A donor at the centre of a square quantum well in a magnetic field

An electron between hard walls at z = 0 and 0.25 has H = ½(p + A)² − 1/r, with r measured from z = 0.125 on the axis, and A = (−y, x), in effective atomic units. In the continuum, enclose E, the lowest level with L_z = 0 that is even about the midplane, measured from 8π² + 1.

Bounds are rounded outwards (lower ones down, upper ones up), with the costs Δ rounded down, and θ and the lowest K up. Percentages come from the printed bounds, and the one after “at most” is rounded up.

With ρ the distance in the plane, 1/r ≤ 1/ρ, and dropping the diamagnetic term gives the two-dimensional level n = 1/2, E ≥ −2 − 1, the last term being B(L_z − 1)/2.

Subband n is sin(nπz/0.25). The next six subbands of even parity, 3, 5, 7, 9, 11 and 13, cost 8, 24, 48, 80, 120 and 168 times 8π² more than the lowest, or at least Δ = 631, 1894, 3789, 6316, 9474 and 13264. Hydrogen's ground state and the diamagnetic inequality give ⟨1/r⟩ ≤ √(2⟨K⟩) for the whole kinetic energy K. The ratio of that bound to K's excess over the threshold falls as K grows. So in the higher subbands it is greatest at their lowest K, about 712, where it's √1424/631 ≤ θ = 0.06. So 0.94Δ is left after the attraction. Let V(ρ) be the elements of 1/r from the lowest subband, with V₁ the diagonal one. Keeping that subband alone, the planar well of depth V₁ bounds E from above. Completing a square with each higher subband's remaining cost gives the deeper well W = V₁ + ΣV²/(0.94Δ), which bounds it from below. The table shows three of the V. Its W sums five, unrounded, and charges the rest of the variance to the sixth Δ.
ρ | 1/ρ | V₁ | V to 3 | V to 5 | V to 7 | variance of 1/r | W | 0.97/ρ + 0.03 + 0.5ρ²
0.01 | 100 | 38.6 | −20 | 12 | −8.2 | 680 | 39.4 | 97.0
0.02 | 50.0 | 28.2 | −11 | 4.9 | −2.6 | 160 | 28.4 | 48.5
0.03 | 33.3 | 22.5 | −6.9 | 2.3 | −0.97 | 54 | 22.6 | 32.4
0.05 | 20.0 | 16.0 | −3.2 | 0.53 | −0.17 | 11 | 16.1 | 19.4
0.09 | 11.1 | 10.1 | −0.99 | −0.0039 | −0.025 | 0.99 | 10.1 | 10.8
0.1 | 10.0 | 9.23 | −0.78 | −0.022 | −0.021 | 0.61 | 9.23 | 9.74
0.3 | 3.33 | 3.30 | −0.041 | −0.0067 | −0.0023 | 0.0018 | 3.30 | 3.31
0.4 | 2.50 | 2.48 | −0.018 | −0.0031 | −0.0011 | 3.3e-4 | 2.48 | 2.54
0.7 | 1.43 | 1.43 | −0.0034 | −6.2e-4 | −2.2e-4 | 1.2e-5 | 1.43 | 1.66
1 | 1.00 | 0.999 | −0.0012 | −2.2e-4 | −7.5e-5 | 1.4e-6 | 0.999 | 1.50
The last column is proved to exceed W, so E ≥ −1 − 0.03 − 0.97²/(2·0.5²) ≥ −2.92. The mean squared separation along z is 0.0625·(1/12 − 0.5/π²) ≈ 0.00204, so far out V₁ ≈ 1/ρ − 0.00102/ρ³.

Fine staircases put V₁'s level between −2.42669 and −2.42276, so E ≤ −2.42276. All the V² add up to the variance of 1/r in the lowest subband, so W's sum can stop after a few terms, with the remainder charged to the next Δ:
terms | next Δ | lower | gap/binding | seconds
0 | 631 | −2.43078 | 0.33% | 0.6
1 | 1894 | −2.42952 | 0.28% | 0.6
2 | 3789 | −2.42931 | 0.27% | 0.5
3 | 6316 | −2.42925 | 0.27% | 0.5
5 | 13264 | −2.42921 | 0.27% | 0.5
So one subband misses at most 0.27% of the binding energy, which is taken at the upper bound. The staircases' own error is 61% of the last gap.

The one-subband state has ⟨ρ⟩ ≈ 0.508 and ⟨V₁⟩ ≈ 3.28, and ⟨V²⟩/Δ is 1.3/631 ≈ 0.0021 for 3, 0.37/1894 ≈ 2.0e-4 for 5, 0.19/3789 ≈ 5.0e-5 for 7, 0.11/6316 ≈ 1.7e-5 for 9 and 0.073/9474 ≈ 7.7e-6 for 11 (uncertified).

Moving the donor (at the centre only odd n couple):
its z | θ | lower | upper | gap/binding
0.125 | 0.06 | −2.42921 | −2.42276 | 0.27%
0.09375 | 0.11 | −2.37512 | −2.36637 | 0.37%
0.0625 | 0.11 | −2.23724 | −2.22805 | 0.41%
0.03125 | 0.11 | −2.07375 | −2.06793 | 0.28%
0 | 0.11 | −1.92952 | −1.92598 | 0.18%
−0.0625 | 0.11 | −1.71208 | −1.70982 | 0.13%